Moment hierarchy for the spin-1/2 Heisenberg model on a 4/9-depleted body-centred cubic lattice, J = (1, 0.8)

Spins 1/2 sit on an infinite body-centred cubic lattice with 4/9 of its sites removed. Its 3D cell has five sites (A, B1 to B4), and B3(−1,0,0) is B3 shifted by (−1,0,0) cells. Each cell's twelve bonds form two symmetry classes:
class 1, J₁ = 1: B1–B3, B1–B3(−1,0,0), B2–B4, B2–B4(−1,0,0) (making chains)
class 2, J₂ = 0.8: A–B1, A–B1(1,0,0), A–B2, A–B2(−1,0,0), A–B3(0,−1,0), A–B3(−1,−1,0), A–B4(0,0,−1), A–B4(−1,0,−1) (making one-dimensional strands)
H = Σ J Sᵢ·Sⱼ counts each bond once, with ħ = 1. Bound the ground-state energy per site, e.

Bounds and proved ranges are rounded outwards (lower ends down, upper ends up), and a tiny safety margin can shift even round values. Gaps and percentages come from the printed numbers.

Let c₁, c₂ be the means of ⟨S·S⟩ over each class. Then e = 0.8 c₁ + 1.28 c₂. Squares give a first bound. Their four-spin terms cancel by S×S = iS, and an unbonded pair is given its extreme S·S.
Let S be A's spin, and L₂ the sum over B1, B1(1,0,0), B2, B2(−1,0,0), B3(0,−1,0), B3(−1,−1,0), B4(0,0,−1), B4(−1,0,−1). For U = −5S − 0.5 L₂ + iS×L₂ and V = 2.5 + S·L₂,
  0 ≤ U†·U + V² = 25 + 18S·L₂ + L₂².
On average S·L₂ = 8c₂ and L₂² ≤ 20, so 144c₂ ≥ −45.
Let S be B1's spin, and L₁ the sum over B3, B3(−1,0,0) and L₂ the sum over A, A(−1,0,0). For U = −2.6 S − 0.5 L₁ − 0.3 L₂ + iS×(L₁ + 0.7 L₂) and V = 1.3 + S·(L₁ + 0.7 L₂),
  0 ≤ U†·U + V² = 6.76 + 8.4 S·L₁ + 6.11 S·L₂ + L₁² + 1.35 L₁·L₂ + 0.4575 L₂².
On average S·L₁ = 2c₁, S·L₂ = 2c₂, L₁² ≤ 2, L₁·L₂ ≤ 1 and L₂² ≤ 2, so 16.8 c₁ + 12.22 c₂ ≥ −11.025.
Multiplying by 0.004848 and 1/21 and adding gives e ≥ −0.74316 + R, with the remainder R = −0.00002 c₂ (rounded away from zero). Since c₂ ≤ 1/4, R ≥ −0.00001. So e ≥ −0.7432.

Any state bounds e from above. These repeat a unit along the given cell vectors, perhaps with commuting or disjoint gates on top, so that interval arithmetic can evaluate them on the infinite lattice.
optimized unit | repeated by | e ≤
ten unentangled spins | (1,1,−1) (1,0,0) (0,1,1) | −0.52 + 10⁻⁶
ten spins with 24 commuting gates exp(−iθSᶻSᶻ), one a bond, in local axes | (1,1,−1) (1,0,0) (0,1,1) | −0.6397
one 16-site and one 4-site cluster | (2,0,0) (1,1,−1) (1,−1,−1) | −0.5997
one 16-site and one 4-site cluster joined by four 4-site and two 2-site gates | (2,0,0) (1,1,−1) (1,−1,−1) | −0.6347

The matrix ⟨P†Q⟩ over any list of operators is positive semidefinite in every state. A ground state averaged over symmetries keeps its energy, so entries can be equated under translations and 16 point operations, and many vanish or coincide by spin symmetries and time reversal. Optimizing over the remaining entries, or moments, is a semidefinite program, whose dual certificate is verified in interval arithmetic. Lists are centred on A and B1, with 1 included, and reach is the sum of an operator's sites' distances from the centre, in bonds. For example, with A, B1, B2 as sites 0 to 2, the matrix's real part, summed over components, includes
P \ Q | S₀ | S₁ | S₂ | iS₀×S₁ | iS₀×S₂
S₀ | 3/4 | c₂ | c₂ | −c₂ | −c₂
S₁ | c₂ | 3/4 | ⟨S₁·S₂⟩ | c₂ | 0
S₂ | c₂ | ⟨S₁·S₂⟩ | 3/4 | 0 | c₂
iS₀×S₁ | −c₂ | c₂ | 0 | 3/8 − (1/2)c₂ | (1/2)⟨S₁·S₂⟩
iS₀×S₂ | −c₂ | 0 | c₂ | (1/2)⟨S₁·S₂⟩ | 3/8 − (1/2)c₂

rung | operators added (how many at each centre) | moments | e ≥ | relative gap to −0.6397 | uncertified c₁, c₂ | seconds
1 | Sᵢ to reach 1 (9+5) | 10 | −1.5601 | 144% | −0.75, −0.75 | <0.1
2 | Sᵢ to reach 3 (47+47) | 95 | −1.5601 | 144% | −0.75, −0.75 | <0.1
3 | Sᵢ·Sⱼ on bonds to reach 3 (32+24) | 154 | −1.0183 | 59% | −0.53, −0.47 | 0.1
4 | Sᵢ×Sⱼ on bonds to reach 3 (32+24) | 269 | −0.7014 | 9.6% | −0.40, −0.30 | 0.2
5 | rank-2 SᵢSⱼ on bonds to reach 3 (32+24) | 269 | −0.7014 | 9.6% | −0.40, −0.30 | 0.2
6 | products of spins two steps apart to reach 2 (126+60) | 727 | −0.6858 | 7.2% | −0.40, −0.29 | 0.8
7 | three-spin products to reach 3 (208+104) | 1232 | −0.6832 | 6.8% | −0.40, −0.29 | 4
8 | Sᵢ to reach 5 (205+175); Sᵢ×Sⱼ on bonds to reach 5 (72+72) | 4409 | −0.6749 | 5.5% | −0.39, −0.28 | 67
Rank 2 is the symmetric traceless part of the tensor product, and pairs two steps apart get all three products. Three-spin products live on connected triples, as Sᵢ(Sⱼ·Sₖ) and Sᵢ·(Sⱼ×Sₖ). The levels of a two-arm star require 2c₁ ≥ −1, but rungs 1, 2 and 3 have −1.50, −1.50 and −1.06. Rung 4 has −0.80.

Starting from rung 7's −0.6832, each group of operators is either dropped or extended by one shell, and the extensions' gains were used to choose rung 8:
operators | e ≥ if dropped | next reach (how many) | moments | e ≥ if extended
Sᵢ | −0.6888 | 4 (117+87) | 2232 | −0.6796
Sᵢ·Sⱼ on bonds | −0.6832 | 5 (72+72) | 1607 | −0.6831
Sᵢ×Sⱼ on bonds | −0.6894 | 5 (72+72) | 1976 | −0.6785
rank-2 SᵢSⱼ on bonds | −0.6832 | 5 (72+72) | 2351 | −0.6832
products of spins two steps apart | −0.6857 | not run | – | –
three-spin products | −0.6858 | 4 (272+128) | 2125 | −0.6829
Dropping Sᵢ×Sⱼ on bonds costs most, 0.0062 or 14% of that rung's gap. Of the extensions that were run, that of Sᵢ×Sⱼ on bonds gains most, 0.0047 or 11% of that rung's gap. Adding Sᵢ·Sⱼ on bonds gained 0.5418 at first, but none of that is lost by dropping them now.

Rung 8 raises the −0.7432 worked out above to −0.6749, with a separate certificate that isn't printed. So −0.6749 ≤ e ≤ −0.6397, which is 0.1197 to 0.1549 below the unentangled state's −0.52. Quantum Monte Carlo on 800 sites at temperature 1/40 gives an uncertified −0.6574 ± 0.0001, 50% of the way from the lower bound to the upper. Minimizing and maximizing a mean under rung 7 and e ≤ −0.6397 bounds it too.
symmetry-averaged mean | rung 8, uncertified | best trial state | proved range
c₁ | −0.392 | −0.358 | −0.439 to −0.304
c₂ | −0.282 | −0.276 | −0.310 to −0.226
S·S on A–A(1,0,0) (2 steps) | 0.217 | not run | ≥ 0.033
S·S on A–B3 (2 steps) | 0.209 | not run | ≥ 0.103
S·S on A–B1(−1,0,0) (3 steps) | −0.189 | not run | −0.315 to 0.023
S·S on A–A(0,1,0) (3 steps) | −0.190 | not run | −0.398 to 0.092
S·S on A–A(2,0,0) (4 steps) | 0.191 | not run | not run

At other values of J₂, rung 7 and a state with commuting gates, its repeating unit and angles chosen afresh for each row, give these bounds, beside the rung's uncertified means:
J₂ | e ≥ | e ≤ | relative gap | c₁ | c₂ | S·S on A–A(1,0,0)
0.2 | −0.4229 | −0.3909 | 8.2% | −0.43 | −0.23 | 0.24
0.4 | −0.5047 | −0.4690 | 7.6% | −0.42 | −0.27 | 0.23
0.6 | −0.5925 | −0.5526 | 7.2% | −0.40 | −0.28 | 0.23
1 | −0.7757 | −0.7292 | 6.4% | −0.39 | −0.29 | 0.22
1.2 | −0.8694 | −0.8203 | 6.0% | −0.38 | −0.29 | 0.22
1.6 | −1.0594 | −1.0059 | 5.3% | −0.37 | −0.30 | 0.22